The O–O midpoint density in cyclic O₃ from density matrices under an energy cap

O₃ is an equilateral triangle in the yz plane with a vertex on the z axis. It has O–O = 1.43 Å. Ĥ is the Coulomb Hamiltonian of 10 electrons (14 more are frozen) in 8 orbitals: 3a₁′² 3e′⁴ 1e″⁴ of Hartree–Fock (RHF) in cc-pVDZ, and the 3 virtual combinations closest to the STO-3G space. Its rounded integrals define a finite-basis problem, not the continuum one. Energies are in mEh, with totals counted from E(RHF) = −224.252 Eh. The Fock levels are 3a₁′ −733, 3e′ −646, 1e″ −552, 1a₂′ 149 and 4e′ 283. Percentages are uncertified weights of vectors in excitations i → a of the RHF determinant (only the largest are listed).

ψ is the lowest of 320 ¹A₁ states (in C₂v), and A is the O–O midpoint density, the density of all electrons halfway between those nuclei, averaged over the 3 such bonds (in a₀⁻³). Operators are projected on these states. Enclose ⟨A⟩ in ψ by semidefinite programs over the 334 elements of the one- and two-electron density matrices, given the electron number N, the spin S and an upper bound U on the energy. Bounds are rounded outwards. Widths are taken from the printed bounds; other table entries, intermediate steps and diagnostics use unrounded values.

The one-electron matrix of A has the rounded eigenvalues 0 (×5), 0.0265 (×2), 0.0288, and the frozen electrons add 0.1504. Filling the unrounded ones from either end with 5 pairs gives A₋ = 0.15 ≤ A ≤ A₊ = 0.315. Shell by shell, RHF gives 0.15043 (frozen electrons) + 2×0.02885 (3a₁′) + 4×0.02056 (3e′) ≈ 0.2904. Every state has ⟨O†O⟩ ≥ 0 for O ~ aa (D), a†a† (Q) and a†a (G), and ⟨O†O + OO†⟩ ≥ 0 for aaa (T1) and a†aa (T2). For O ~ a†a that keep its spin and spatial symmetry, the eigenstate ψ also obeys 6 Brillouin equations ⟨[Ĥ, O]⟩ = 0 (B) and, being the lowest, stability, ⟨[O†, [Ĥ, O]]⟩ ≥ 0 (St). So ⟨A⟩ lies between the extremes of A over all density matrices that pass these tests and have ⟨Ĥ⟩ ≤ U; no gap is needed. With U = −157.56, from full CI, verified dual solutions give these intervals, whose widths are in units of 0.00517, the distance from RHF's 0.29037 to the uncertified true 0.28520:
conditions | largest block | seconds | energy ≥ | ⟨A⟩ | width
D and occupations ≤ 2 | 14 | 0.35 | −5560 | [0.150, 0.315] | 32
DQ | 14 | 0.55 | −1360 | [0.213, 0.314] | 20
DQG | 20 | 1.2 | −170 | [0.276, 0.292] | 3.1
DQG + B | 20 | 1.2 | −170 | [0.2802, 0.2883] | 1.6
DQG + T1 + T2 | 144 | 27 | −159.4 | [0.2822, 0.2879] | 1.1
DQG + T1 + T2 + B | 144 | 33 | −159.4 | [0.2836, 0.2865] | 0.56

B removes 49% of the DQG width. It cannot raise the energy bound, since the relaxed set is closed under orbital rotations. T1 and T2 take the distance from that bound to U from 12.44 to 1.84, for which a square-root law predicts a width of 0.016×√(1.84/12.44) ≈ 0.0062; it is 0.0057. Keeping occupations between 0 and 2, DQG + B gives [0.2792, 0.2889] without D, [0.277, 0.292] without Q and [0.214, 0.311] without G.

On states of this N and S, with the squares O†O sorted by O's spin, the DQG certificates read, with rounded multipliers, A − 0.276 ⪰ 0.000333(U − Ĥ) + squares, whose mean in ψ includes 58% from singlet G, 16% from triplet G and 13% from triplet Q; and 0.292 − A ⪰ 0.000283(U − Ĥ) + squares, whose mean in ψ includes 41% from singlet G, 27% from triplet Q and 19% from triplet G. DQG's extreme one-electron density matrices (uncertified) differ most in:
element | of A | at the minimum | in ψ | at the maximum
3e′–4e′ | 0.0111 | −0.163 | −0.022 | 0.116
1a₂′ | 0 | 0.164 | 0.106 | 0.092
3e′ (one orbital) | 0.0206 | 1.873 | 1.920 | 1.918
3a₁′ | 0.0288 | 1.928 | 1.943 | 1.954
The minimum has |⟨[Ĥ, O]⟩| = 130 for the rotation of 3e′ into 4e′, and a violated doublet T2 condition, led by a†(3a₁′) a(3a₁′) a(4e′). The maximum has |⟨[Ĥ, O]⟩| = 130 for the rotation of 3e′ into 4e′, and a violated doublet T2 condition, led by a†(3e′) a(3a₁′) a(4e′).

Looser caps give these intervals, beside the extremes over genuine states under the same cap:
cap U | all ¹A₁ states (uncertified) | DQG | DQG + B | DQG + B + St
none | – | [0.150, 0.315] | [0.173, 0.315] | [0.201, 0.315]
0 (RHF) | [0.256, 0.307] | [0.253, 0.308] | [0.264, 0.298] | [0.264, 0.298]
−148.4 (CISD) | [0.279, 0.291] | [0.274, 0.294] | [0.278, 0.290] | [0.278, 0.290]
−157.56 (full CI) | [0.28502, 0.28539] | [0.276, 0.292] | [0.2802, 0.2883] | [0.2802, 0.2883]

Under the RHF cap, DQG + B gives a narrower interval than perfect knowledge of which density matrices belong to states would. With no cap, B and St leave 69% of DQG's interval, and B alone 86%. The RHF value, 0.29037, is first excluded by DQG + B, and DQG + T1 + T2 + B proves that correlation in this space lowers ⟨A⟩ by 0.0038 to 0.0068 a₀⁻³.